A strict-correlation bound on the ground state of three electrons hopping on 5 sites of a triangular lattice

A finite lattice model has three spin-polarized electrons, at most one per site. Along two unit vectors at 60°, the sites are A (1,0), B (1,1), C (2,1), D (1,2), E (0,3):

  A
   B C
    D
   E

The softened Coulomb pair energy 240/(r + 1) is rounded to w = 120, 88, 80, 66 at squared distances r² = 1, 3, 4, 7. An attraction −w to each of D and E (−170 on the site itself) gives the rounded site energies v = A −146, B −208, C −200, D −290, E −290. With n_i counting the particles on site i, the Hamiltonian is Ĥ = T + Σ v_i n_i + W, where W is the total repulsion and T hops with amplitude −t = −10 along the bonds AB, BC, BD, CD, DE. E₀ is its lowest eigenvalue.

Bounds are rounded outwards (lower ones down, upper ones up). Gaps come from the printed numbers.

The pair energies are
    B   C   D   E
A 120  88  80  66
B     120 120  88
C         120  80
D             120

Upper bounds. Without hopping, a best configuration (list of occupied sites) is ADE, with repulsion 80 + 66 + 120 = 266 and site energy −726, so E₀ ≤ −460. A trial vector from diagonalizing 10 states gives E₀ ≤ −475.065, with ⟨n⟩ = A 0.33, B 0.49, C 0.19, D 0.98, E 1.00 (rounding makes them total 2.99). Gaps are relative to the 15.065 that hopping gains.

Lower bounds. For any potential u, Ĥ = (T + Σ (v_i + u_i) n_i) + (W − Σ u_i n_i). The first part describes free fermions, and is at least the sum of its lowest filled levels, which are rounded down here. The second is classical, and is at least its minimum over the 10 configurations.
1. Take u = 0. The filled levels sum to −301.220 − 281.386 − 213.303 = −795.909. The classical minimum is 234, at ACE. So E₀ ≥ −561.909 (gap 576%).
2. Take u = −v, which leaves bare hopping. The filled levels sum to −23.028 − 6.181 + 0.000 = −29.209. The classical minimum is 266 − 726 = −460, at ADE (tied with BDE and CDE). So E₀ ≥ −489.209 (gap 94%).
3. Take the mean field of the trial occupations, Σ_{j≠i} w_ij ⟨n_j⟩, rounded and shifted: u = (22, 70, 87, 30, 0). The filled levels sum to −293.139 − 258.475 − 144.562 = −696.176. The classical minimum is 234 − 109 = 125, at ACE. So E₀ ≥ −571.176 (gap 638%).
4. Maximize over u, which is Kohn–Sham theory with the strictly correlated functional, and round: u = (0, 62, 54, 94, 32). The filled levels sum to −259.622 − 199.055 − 156.760 = −615.437. The classical minimum is 288 − 148 = 140, at ACD (tied with ADE, BCE, BDE and CDE). So E₀ ≥ −475.437 (gap 2.5%).

Before u is rounded, mixtures of the free ground states and of the classical minima share one density, A 0.37, B 0.48, C 0.18, D 0.97, E 1.00 (uncertified). The determinant of the filled levels is itself a trial state, with energy at most −474.8. The gap of 0.372 has two sources: the trial vector lies 0.138 above step 4's sum of levels and 0.234 above its classical minimum. Six of the vector's likeliest configurations are
configuration | repulsion W | Σu | W − Σu above its minimum | probability
BDE | 120 + 88 + 120 = 328 | 188 | 0 | 0.483
ADE | 80 + 66 + 120 = 266 | 126 | 0 | 0.321
CDE | 120 + 80 + 120 = 320 | 180 | 0 | 0.179
ACE | 88 + 66 + 80 = 234 | 86 | 8 | 0.0091
ABE | 120 + 66 + 88 = 274 | 94 | 40 | 0.0040
BCE | 120 + 88 + 80 = 288 | 148 | 0 | 0.0033

Changing the hopping, with u optimized anew and each gap relative to that hopping's gain:
t | E₀ ≥, with u = 0 | E₀ ≥, best u | E₀ ≤ | gap
2 | −554.6 | −462.8735 | −462.8611 | 0.43%
8 | −559.8 | −472.114 | −471.887 | 1.9%
10 | −562.0 | −475.437 | −475.065 | 2.5%
20 | −574.0 | −494.18 | −492.53 | 5.1%
80 | −690.5 | −643.85 | −641.47 | 1.3%
200 | −1028.0 | −987.05 | −984.43 | 0.50%